Pairing of 4 active spin-½ fermions in momentum shells of a periodic square: quasi-spin bounds

Above six frozen levels, the model keeps five levels at ε = 0, 1, 4, 7, 8 (in model units), with room for Ω = 4, 8, 8, 4, 8 time-reversed pairs. All 4 spin-½ fermions are paired (seniority 0). With p_j pairs in level j, and S₊ = Σ S_j₊ creating a pair in any state,
H = 2 p₂ + 8 p₃ + 14 p₄ + 16 p₅ − G S₊S₋, G = 1.5.
Bound the lowest energy E in this sector.

Bounds are rounded outwards (lower ones down, upper ones up), and the terms that go into them to the safe side. Gaps come from the printed numbers, unless stated otherwise.

The levels are quasi-spins 2, 4, 4, 2, 4, with S_j₊S_j₋ = p_j(Ω_j − p_j + 1). The Fermi sea p = (2, 0, 0, 0, 0) gives E ≤ 0 − 1.5·(2·3) = −9. The total quasi-spin is ≤ 16, so its Casimir gives S₊S₋ ≤ 2·31 = 62 and E ≥ 0 − 1.5·62 = −93. The state φ that attains 62 fills each level to 1/16, and has energy (1/16)·264 − 93 ≤ −76.5.

Cauchy–Schwarz. With weights w = 0.148, 0.283, 0.247, 0.11, 0.212 of sum 1, S₊S₋ ≤ Σ S_j₊S_j₋/w_j, so H ≥ Σ f_j(p_j) with convex f_j:
f₁ = −(1.5/0.148) p(5 − p), increments −40.5, −20.3, 0, 20.3
f₂ = 2 p − (1.5/0.283) p(9 − p), increments −40.4, −29.8, −19.2, −8.6, 2.0, 12.6, 23.2, 33.8
f₃ = 8 p − (1.5/0.247) p(9 − p), increments −40.6, −28.4, −16.3, −4.1, 8.0, 20.1, 32.3, 44.4
f₄ = 14 p − (1.5/0.11) p(5 − p), increments −40.5, −13.3, 14.0, 41.3
f₅ = 16 p − (1.5/0.212) p(9 − p), increments −40.6, −26.5, −12.3, 1.8, 16.0, 30.2, 44.3, 58.5
The 2 smallest increments end at −40.6 (next: −40.5) and give p = (0, 0, 1, 0, 1), so E ≥ 0 + 0 − 40.59 + 0 − 40.61 ≥ −81.20.

Cooper pairs as bosons. Since p_j ≥ S_j₊S_j₋/Ω_j, Cauchy–Schwarz shows that each pair has at least the energy z, for any z < 0 with G Σ Ω_j/(2ε_j − z) ≤ 1. At z = −40.52 that sum is 1.5·(4/40.52 + 8/42.52 + 8/48.52 + 4/54.52 + 8/56.52) < 1, so E ≥ 2·(−40.52) ≥ −81.04.

Two-level pieces. Write H as a sum of four pieces, each with one step of the spectrum and a share of G, so that E is at least the sum of their minima. With q pairs above level k, a piece is tridiagonal in q, for two quasi-spins that Perron–Frobenius makes maximal.
k | piece | quasi-spins | q | lowest ≥
1 | 2 q − 0.18 S₊S₋ | 2, 14 | 0 to 2 | −7.850
2 | 6 q − 0.63 S₊S₋ | 6, 10 | 0 to 2 | −32.414
3 | 6 q − 0.54 S₊S₋ | 10, 6 | 0 to 2 | −29.837
4 | 2 q − 0.15 S₊S₋ | 12, 4 | 0 to 2 | −8.548
Piece 1 has diagonal (−1.08, −3.76, −5.72) and off-diagonal −0.18·(√168, √216). Shifted by 7.850, its pivots are 6.77, 3.29, 0.00023 > 0.
Piece 2 has diagonal (−13.86, −14.16, −11.94) and off-diagonal −0.63·(√440, √456). Shifted by 32.414, its pivots are 18.6, 8.84, 0.0043 > 0.
Piece 3 has diagonal (−20.52, −11.28, 0.12) and off-diagonal −0.54·(√456, √440). Shifted by 29.837, its pivots are 9.32, 4.29, 0.016 > 0.
Summing all four, E ≥ −78.65.

Barta. No off-diagonal element of H is positive, so E is at least the least local energy Hψ/ψ of any ψ > 0. With the amplitude Π x_j^p_j on each placement of the 2 pairs, Hψ/ψ = Σ 2ε_j p_j − G[2 + (Σ p_j/x_j)(Σ (Ω_j − p_j) x_j)]. For x = 1, 0.953, 0.8351, 0.7432, 0.7169, the five lowest of the 15 fillings p and the highest are
(0, 0, 2, 0, 0): 16 − 1.5·(2 + 2.394923·25.3426) ≥ −78.0404
(0, 0, 0, 0, 2): 32 − 1.5·(2 + 2.78979·25.579) ≥ −78.0401
(0, 0, 0, 2, 0): 28 − 1.5·(2 + 2.691066·25.5264) ≥ −78.0399
(2, 0, 0, 0, 0): 0 − 1.5·(2 + 2·25.0128) ≥ −78.0384
(0, 0, 0, 1, 1): 30 − 1.5·(2 + 2.7404276·25.5527) ≥ −78.0380
(1, 0, 0, 0, 1): 16 − 1.5·(2 + 2.394895·25.2959) ≥ −77.8716
So E ≥ −78.0404.

The projected BCS state (S₁₊ + 0.95 S₂₊ + 0.84 S₃₊ + 0.74 S₄₊ + 0.72 S₅₊)²|0⟩/2! has a squared norm of about 260, the t² coefficient of (1 + t)⁴ (1 + 0.9025 t)⁸ (1 + 0.7056 t)⁸ (1 + 0.5476 t)⁴ (1 + 0.5184 t)⁸. It has ⟨p⟩ ≈ 0.341, 0.619, 0.488, 0.191, 0.361 and, from unrounded values, Σ 2ε_j⟨p_j⟩ ≤ 13.59399 and ⟨S₊S₋⟩ ≥ 61.05529, so E ≤ 13.59399 − 1.5·61.05529 ≤ −77.9889. Barta's least and greatest local energies Hψ/ψ for a converged ψ > 0 (15 components, 10 ms) give −77.9905 ≤ E ≤ −77.9904, with ⟨p⟩ ≈ 0.342, 0.624, 0.484, 0.193, 0.359. That upper bound is a gain of 68.9904 on the sea, of which this projected state misses 0.0022%.

The column G = 1.5 gives the gap from each lower bound above to −77.9904, as a share of that gain. The other two use their own gains, and retuned, unrounded bounds.
method | G = 0.375 | G = 1.5 | G = 6 | time
Casimir | 114% | 22% | 5.0% | <1 ms
Cauchy–Schwarz | 8.9% | 4.7% | 3.8% | 40 ms
bosons | 8.9% | 4.4% | 3.8% | 0.1 s
two-level pieces | 17% | 0.96% | 0.052% | 60 ms
Barta | 1.2% | 0.072% | 0.0039% | 20 ms